Boundary terms in a cluster bound for the periodic Anderson model on the two-leg ladder at n = 2

Spin-½ electrons move on an infinite one-dimensional lattice with sites A and B in each cell. Each site i also has a second orbital, labelled i′. Each cell's bonds, with the far end's cell offset in brackets, are of two types:
  α (legs): A–A(1), B–B(1), with t = 1
  β (rungs): A–B, with t = 2
Each site has three bonds.

  H = −Σ_bonds t T_ij + Σ_sites [U₂ d_i′ + ε′ n_i′ − v T_ii′],

with T_ij = Σ_σ (c†_iσ c_jσ + h.c.), n_i = n_i↑ + n_i↓ and d_i = n_i↑ n_i↓. Here U₂ = 6, ε′ = −1.5 and v = 0.75. There are n = 2 electrons per site, or 4 per cell, and e is the ground-state energy per site.

Take the cluster A0 B0 A1, with sites numbered 1 to 3 in that order. Sites are named by position, so B1 is site B of cell 1. Which equalities between the means of equivalent operators raise its lower bound on e most, starting from equal weights?

Bounds are rounded outwards (lower ones down, upper ones up). Gaps and percentages come from the printed numbers.

Averaging a ground state over the lattice's symmetries keeps its energy and gives equivalent terms equal means. All sites are equivalent. So if a cluster operator h has the same total coefficient, for each type of term, as one cell of H − μ Σ (n_i + n_i′), then 2e − 4μ = ⟨h⟩, which is at least the lowest level λ of h over all sectors of particle number and Sᶻ. Each bound has its own best μ, and a cluster's means refer to a mixture of the lowest states of h with the right density. The cluster has the bonds α 13, β 12. Equal weights give
  h = −0.5(T_11′ + T_22′ + T_33′) − 2(T_12 + T_13) + 4(d_1′ + d_2′ + d_3′) − (n_1′ + n_2′ + n_3′) − μ[(2/3)(n_1 + n_1′ + n_2 + n_2′ + n_3 + n_3′)],
and e ≥ −4.5833 at μ ≈ 0.00. The largest sector has 400 states. Some of the means that should agree are (uncertified)
  n_1′ 0.994, n_2′ 0.927, n_3′ 0.927;
  T_11′ 0.241, T_22′ 0.783, T_33′ 0.783;
  n_1 1.005, n_2 1.074, n_3 1.074.

Upper bounds come from trial states. Uncorrelated sites, filled at random so as to minimize just the on-site terms, have energy about −2.2218. A Hartree–Fock state in a doubled cell (local spins up to 0.47 per orbital, hardly any net spin) gives e ≤ −3.6747. Matrix-product states of bond dimension 16, 40 and 100 give e ≤ −3.6698, −3.6923 and −3.6967. A gap is the distance from a lower bound to −3.6967, relative to the energy −2.2218 + 3.6967 = 1.4749 gained over the uncorrelated sites.

If operators F and G are equivalent in the lattice, a multiple of F − G may be added to h, and the best one forces ⟨F⟩ = ⟨G⟩. We write S_i for the spin at i and X_ij = Σ_σ (c†_iσ c_jσ + h.c.) n_i,−σ. For the five types of operator whose means disagree most, among simple ones on up to three orbitals, imposing just the most violated relation gives
  n_1′ T_22′ − n_2′ T_11′, with mean 0.554: e ≥ −4.5562;
  n_1′ T_33′ − n_3′ T_11′, with mean 0.554: e ≥ −4.5562;
  T_22′ − T_11′, with mean 0.542: e ≥ −4.5558;
  n_1 T_22′ − n_2 T_11′, with mean 0.525: e ≥ −4.5619;
  n_1 T_33′ − n_3 T_11′, with mean 0.525: e ≥ −4.5619.
Each step below makes such trials and keeps the best, reoptimizing all coefficients. An arrow is a translation, and ~ another symmetry.
step | F | G | their sites | ⟨F⟩, ⟨G⟩ before | both after | lower bound | its rise as a share of the starting gap
1 | T_22′ | T_11′ | B0 ~ A0 | 0.783, 0.241 | 0.326 | −4.5558 | 3.1%
2 | T_33′ | T_11′ | A1 → A0 | 1.015, 0.326 | 0.469 | −4.5039 | 5.9%
3 | n_3′ S_1·S_1′ | n_1′ S_3·S_3′ | A1 A0 ~ A0 A1 | −0.033, −0.255 | −0.040 | −4.4829 | 2.4%
4 | S_3·S_3′ | S_2·S_2′ | A1 ~ B0 | −0.040, −0.341 | −0.045 | −4.4607 | 2.5%
5 | X_1′3 | X_3′1 | A0 A1 ~ A1 A0 | 0.091, 0.040 | 0.052 | −4.4596 | 0.1%
6 | n_3 S_1·S_3′ | n_1 S_1′·S_3 | A1 A0 ~ A0 A1 | −0.006, −0.184 | −0.007 | −4.4592 | 0.05%
7 | X_1′2 | X_2′1 | A0 B0 ~ B0 A0 | 0.108, 0.040 | 0.071 | −4.4560 | 0.4%
8 | T_13′ | T_1′3 | A0 A1 ~ A0 A1 | 0.012, −0.079 | −0.003 | −4.4540 | 0.2%
9 | T_12′ | T_1′2 | A0 B0 ~ A0 B0 | 0.019, −0.136 | −0.047 | −4.4428 | 1.3%

Steps 3, 4, 5, 6, 7, 8 and 9 bring in operators that h did not contain. Rounded to three decimals, the final certificate, at μ = 0.025, adds to h
  0.27(T_22′ − T_11′) + 0.268(T_33′ − T_11′) + 0.278(n_3′ S_1·S_1′ − n_1′ S_3·S_3′) + 0.137(S_3·S_3′ − S_2·S_2′) + 0.574(X_1′3 − X_3′1) − 0.001(n_3 S_1·S_3′ − n_1 S_1′·S_3) + 0.571(X_1′2 − X_2′1) + 0.291(T_13′ − T_1′3) + 0.284(T_12′ − T_1′2).
With 0, 1, 2, … electrons the lowest levels are about 0.00, −3.31, −6.52, −7.62, −8.70, −8.985, −8.986, −8.986, −7.53, −4.60, −1.61, 1.85, 5.80. The proved minimum gives e ≥ [−8.9857 + 0.025 × 4]/2 ≥ −4.4429. A separate certificate, not shown, has less rounded coefficients, and its own minimum over all particle numbers gives −4.4428.

Optimizing the weights of H's terms imposes 8 relations and gives −4.4768. Whole families (on any orbitals, primed or not), with P_ij = c†_i↑ c†_i↓ c_j↓ c_j↑ + h.c., Y_ij = Σ_σ (c†_iσ c_jσ + h.c.)(n_i,−σ − n_j,−σ)², S_ij = ½ c†_i σ c_j + h.c. (σ being the Pauli matrices) and R_kij = c†_k↑ c†_k↓ (c_i↓ c_j↑ + c_j↓ c_i↑) + h.c., add to that:
family | more relations | lower bound | share of that gap closed
+ n_k S_i·S_j | 18 | −4.4553 | 2.8%
+ S_i·S_j | 5 | −4.4555 | 2.7%
+ X_ij | 16 | −4.4652 | 1.5%
+ d_k S_i·S_j | 18 | −4.4686 | 1.1%
+ P_ij | 5 | −4.4698 | 0.9%
+ n_i n_j | 5 | −4.4708 | 0.8%
+ n_k n_i n_j | 6 | −4.4709 | 0.8%
+ n_k T_ij | 18 | −4.4717 | 0.7%
+ d_k T_ij | 18 | −4.4724 | 0.6%
+ Y_ij | 5 | −4.4725 | 0.6%
+ T_ij | 3 | −4.4732 | 0.5%
+ n_i d_j | 16 | −4.4732 | 0.5%
+ d_i d_j | 5 | −4.4751 | 0.2%
+ R_kij | 18 | −4.4753 | 0.2%
+ d_i | 2 | −4.4762 | 0.1%
+ the families on up to two orbitals together | 62 | −4.4404 | 4.7%
The first eight families' largest mismatches at the optimized weights are n_3 S_1·S_1′ −0.040 against n_1 S_3·S_3′ −0.231; S_1·S_1′ −0.039 against S_3·S_3′ −0.227; X_1′3 0.084 against X_3′1 −0.00001; d_3 S_1·S_1′ −0.011 against d_1 S_3·S_3′ −0.059; P_12′ 0.000 against P_1′2 −0.008; n_1 n_2′ 0.999 against n_1′ n_2 0.990; n_1 n_3 n_3′ 0.776 against n_1 n_1′ n_3 0.753; n_2 T_12′ −0.140 against n_1 T_1′2 −0.219.
The family S_k·S_ij, with 18 relations, gains next to nothing alone and has no row. The last row took 6 s from a warm start, and the nine chosen relations reach 98% of its gain over their starting point.

The gap 0.7437 of the best bound splits among the terms of H by the difference of their uncertified means:
term | coefficient per site | mean in the bound | in the best trial state | part of the gap
d_i′ | 6 | 0.00652 | 0.01287 | 0.0381
n_i′ | −1.5 | 0.98838 | 0.95311 | 0.0529
T_ii′ | −0.75 | 0.32207 | 0.58557 | −0.1976
T_ij on α bonds | −1 | 1.37770 | 0.28754 | 1.0902
T_ij on β bonds | −1 | 1.37766 | 1.61756 | −0.2399

Result: −4.4404 ≤ e ≤ −3.6967, a gap of 50%. The lower bound comes from adding the families on up to two orbitals together, by a separate certificate that is not shown. The best mean-field energy found, −3.6747, is too high by 0.0220 to 0.7657.